How much charge puts OB¹²⁺'s 1sσ level at −72?

An electron in ℝ³ has H = −½Δ − λ(8/r_A + 5/r_B) in atomic units, with A and B fixed 0.25 apart. 1sσ is the lowest level with axial angular momentum 0. We enclose the coupling λ at which its energy is −72.

Bounds are rounded outwards (lower ones down, upper ones up), and the denominator ⟨P·WP⟩ is rounded down. Gaps come from the printed bounds.

Put ξ = (r_A+r_B)/0.25, η = (r_B−r_A)/0.25 and ψ = e^(−1.5ξ)P(ξ,η). Times 2r_Ar_B, the equation becomes LP = λWP, with W = 3.25ξ + 0.75η ≥ 2.5 and
LP = −(ξ²−1)(P_ξξ − 3P_ξ) − 2ξ(P_ξ − 1.5P) − (1−η²)(P_ηη − 2.25P) + 2ηP_η.
L is symmetric for the weight e^(−3ξ), under which ξ and η are independent, with ⟨ξ⟩ = 4/3, ⟨ξ²⟩ = 17/9, ⟨ξ³⟩ = 26/9, ⟨ξ⁴⟩ = 131/27, ⟨η²⟩ = 1/3, ⟨η⁴⟩ = 1/5, ⟨η⁶⟩ = 1/7, ⟨η⁸⟩ = 1/9 and ⟨η¹⁰⟩ = 1/11.

λ is the lowest eigenvalue of this problem, and Temple's bound needs a floor ρ under the second. The values of 1/λ are the eigenvalues of the attraction relative to −½Δ + 72. For one charge Z they are (1/12)Z times 1 (once), 1/2, 1/3, …, from hydrogen's levels at m = 0. By Weyl's inequality, the sum's second is at most A's second plus B's first. So 1/λ₂ ≤ (2/3)(1/2) + (5/12)(1), and ρ = 4/3 will do. Adding the two top ones already gives λ ≥ 12/13.

L acts as
L(1) = 2.25 + 3ξ − 2.25η²,
L(η²) = −2 + 8.25η² + 3ξη² − 2.25η⁴,
L(η) = 4.25η + 3ξη − 2.25η³,
L(ξ) = −3 + 0.25ξ + 6ξ² − 2.25ξη²,
L(ξη³) = −6ξη − 3η³ + 12.25ξη³ + 6ξ²η³ − 2.25ξη⁵,
so P = 6 + ξ + 4η + 4η² + ξη³ has LP = 2.5 + 18.25ξ + 17η + 6ξ² + 6ξη + 19.5η² + 9.75ξη² − 12η³ + 12.25ξη³ − 9η⁴ + 6ξ²η³ − 2.25ξη⁵ and WP = 19.5ξ + 4.5η + 3.25ξ² + 13.75ξη + 3η² + 13ξη² + 3η³ + 3.25ξ²η³ + 0.75ξη⁴.
Then ⟨P·LP⟩/⟨P·WP⟩ ≈ 476.467/396.476, the mean, is between 1.2017 and 1.2018, so λ ≤ 1.2018. The residual f = LP − 1.2WP is
2.5 − 5.15ξ + 11.6η + 2.1ξ² − 10.5ξη + 15.9η² − 5.85ξη² − 15.6η³ + 12.25ξη³ − 9η⁴ + 2.1ξ²η³ − 0.9ξη⁴ − 2.25ξη⁵.
Averaged over η, f² is about 49.661 − 110.00ξ + 90.307ξ² − 33.096ξ³ + 5.0400ξ⁴, and its exact coefficients give ⟨f²⟩ ≤ 2.42. The variance is at most ⟨f²/W⟩/⟨P·WP⟩, and W ≥ 2.5 puts that under 2.42/(2.5×396.476) ≤ 0.00245. Temple's bound, mean − variance/(ρ − mean), is λ ≥ 1.2017 − 0.00245/(4/3 − 1.2018) ≥ 1.183.

Goerisch's device recovers what W ≥ 2.5 wastes: for any polynomial w, ⟨f²/W⟩ ≤ 2⟨fw⟩ − ⟨Ww²⟩ + ⟨(f−Ww)²⟩/2.5. From 0.968 at w = 0, the best w of degrees (0,1) in ξ and η gives 0.929 (λ ≥ 1.1838), (1,2) gives 0.840 (λ ≥ 1.1855), (1,4) gives 0.549 (λ ≥ 1.1911), (2,6) gives 0.494 (λ ≥ 1.1922) and (4,8) gives 0.484 (λ ≥ 1.1924).

At w = 0, dropping any term but the 6 from 6 + ξ + 4η + 4η² + ξη³ leaves [0.69, 1.23] without 4η², [0.91, 1.24] without 4η, [1.127, 1.205] without ξ and [1.148, 1.205] without ξη³.

Lehmann's method maximizes Temple's bound over all P of given degrees in ξ and η, still with ρ = 4/3. The small w has the same degrees as P, and the large w, which the gap refers to, one more in ξ and two more in η. Each row raises whichever degree turns out to help more.
degrees | λ ≥ (small w) | λ ≥ (large w) | λ ≤ | gap/λ | time
(0,0) | 0.048 | 0.548 | 1.270 | 60% | 2 ms
(0,1) | 0.636 | 0.871 | 1.228 | 30% | 3 ms
(0,2) | 1.109 | 1.149 | 1.205 | 4.7% | 4 ms
(1,2) | 1.165 | 1.178 | 1.203 | 2.1% | 10 ms
(1,3) | 1.1948 | 1.1974 | 1.2012 | 0.32% | 20 ms
(1,4) | 1.19930 | 1.20011 | 1.20104 | 0.077% | 20 ms
(2,4) | 1.20075 | 1.20085 | 1.20100 | 0.012% | 50 ms
(2,5) | 1.200878 | 1.200934 | 1.200998 | 0.0053% | 70 ms
(3,5) | 1.2009795 | 1.2009868 | 1.2009959 | 0.00076% | 0.1 s

By scaling, charges 8 and 5 at the distance 0.25λ have the energy (−72)/λ². By the virial theorem, distance times energy falls as they part, so OB¹²⁺ at 0.25 has 1sσ above (−72)/1.200986 ≥ −59.96.